A one-dimensional mixture of three Bose gases with contact repulsion

Spinless particles fill an infinite line, with ħ = 1, total density 1 and pair potentials λc δ(x − x′). We bound the ground-state energy per particle, E, at λ = 0.05, 0.1, 0.5 and 10.

Species | Density | Mass | c with A | c with B | c with C
A (boson) | 0.4 | 1 | 8 | 2 | 4
B (boson) | 0.1 | 1 | 2 | 2 | 1
C (boson) | 0.5 | 1 | 4 | 1 | 4

Bounds on E and e(γ) are rounded outwards (lower ones down, upper ones up). Gaps come from the printed numbers.

A Lieb–Liniger gas of density n, inverse mass μ and coupling g has the energy density μn³e(γ)/2, with γ = g/(μn). Here e rises from γ at weak coupling to π²/3, and is enclosed from its integral equation, at the unrounded γ. The lowest state of any symmetry is bosonic, so this is a lower bound for any set of species that share μ and g. Split H into such pieces, where the μ's of those that hold a species add to at most its 1/mass, and the g's of those that hold a pair to at most its λc. The pieces' energies add to a lower bound.

λ | Piece | n | μ | g | γ | e(γ) ≥ | Energy
0.05 | ABC | 1 | 0.21 | 0.05 | 0.238 | 0.1924 | 0.02020
0.05 | AB | 0.5 | 0.085 | 0.05 | 1.18 | 0.7226 | 0.00384
0.05 | AC | 0.9 | 0.52 | 0.15 | 0.321 | 0.2501 | 0.04740
0.05 | A | 0.4 | 0.185 | 0.15 | 2.03 | 1.059 | 0.00627
So E ≥ 0.0777.
0.1 | ABC | 1 | 0.21 | 0.1 | 0.476 | 0.3512 | 0.03688
0.1 | AB | 0.5 | 0.08 | 0.1 | 2.50 | 1.211 | 0.00606
0.1 | AC | 0.9 | 0.55 | 0.3 | 0.606 | 0.4293 | 0.08606
0.1 | A | 0.4 | 0.16 | 0.3 | 4.69 | 1.715 | 0.00878
So E ≥ 0.1377.
0.5 | ABC | 1 | 0.26 | 0.5 | 1.92 | 1.023 | 0.1330
0.5 | AB | 0.5 | 0.019 | 0.29 | 30.5 | 2.899 | 0.0034
0.5 | AC | 0.9 | 0.717 | 1.5 | 2.32 | 1.157 | 0.3024
0.5 | A | 0.4 | 0.004 | 1.71 | 1070 | 3.277 | 0.0004
0.5 | B | 0.1 | 0.721 | 0.21 | 2.91 | 1.328 | 0.0005
So E ≥ 0.439. Unused coupling: AB 0.21.
10 | ABC | 1 | 0.55 | 10 | 18.2 | 2.676 | 0.7359
10 | AC | 0.9 | 0.45 | 30 | 74.1 | 3.119 | 0.5116
10 | B | 0.1 | 0.45 | 10 | 222 | 3.231 | 0.0007
So E ≥ 1.248. Unused coupling: AA 40, AB 10.

From above, a group of species shares one Lieb–Liniger wavefunction, with μ averaged over its particles and g over its pairs. Groups that overlap are independent, and add the mean field λc n n′ for each two of their species. Separate domains divide the line; n is then the density inside one, and its energy is weighted by its share.

λ | Group | Domain (share) | n | μ | g | γ | e(γ) ≤ | Energy
0.05 | AC | 1 (1) | 0.9 | 1 | 97/405 | 0.266 | 0.2125 | 0.07746
0.05 | B | 1 (1) | 0.1 | 1 | 0.1 | 1.00 | 0.6393 | 0.00032
Mean field adds 0.00650, so E ≤ 0.0843.
0.1 | AC | 1 (1) | 0.9 | 1 | 194/405 | 0.532 | 0.38561 | 0.14055
0.1 | B | 1 (1) | 0.1 | 1 | 0.2 | 2.00 | 1.0504 | 0.00053
Mean field adds 0.01300, so E ≤ 0.1541.
0.5 | AC | 1 (1) | 0.9 | 1 | 194/81 | 2.66 | 1.260 | 0.4593
0.5 | B | 1 (1) | 0.1 | 1 | 1 | 10.0 | 2.311 | 0.0012
Mean field adds 0.0650, so E ≤ 0.526.
10 | A | 1 (0.41) | 40/41 | 1 | 80 | 82.0 | 3.1352 | 0.5968
10 | BC | 2 (0.59) | 60/59 | 1 | 280/9 | 30.6 | 2.9004 | 0.8999
So E ≤ 1.497.

Method | λ = 0.05 | λ = 0.1 | λ = 0.5 | λ = 10
E ≥, pieces of one species (0.03 s per λ) | 0.0397 | 0.0677 | 0.174 | 0.300
E ≥, pieces of up to two species (0.06 s) | 0.0752 | 0.1327 | 0.412 | 1.099
E ≥, pieces of up to three species (0.07 s) | 0.0777 | 0.1377 | 0.439 | 1.248
E ≤, all independent | 0.0863 | 0.1608 | 0.640 | 9.601
E ≤, one group | 0.0853 | 0.1567 | 0.539 | 1.498
E ≤, all apart | 0.1017 | 0.1836 | 0.592 | 1.508
E ≤, best grouping | 0.0843 | 0.1541 | 0.526 | 1.497
best gap/upper bound | 7.8% | 11% | 17% | 17%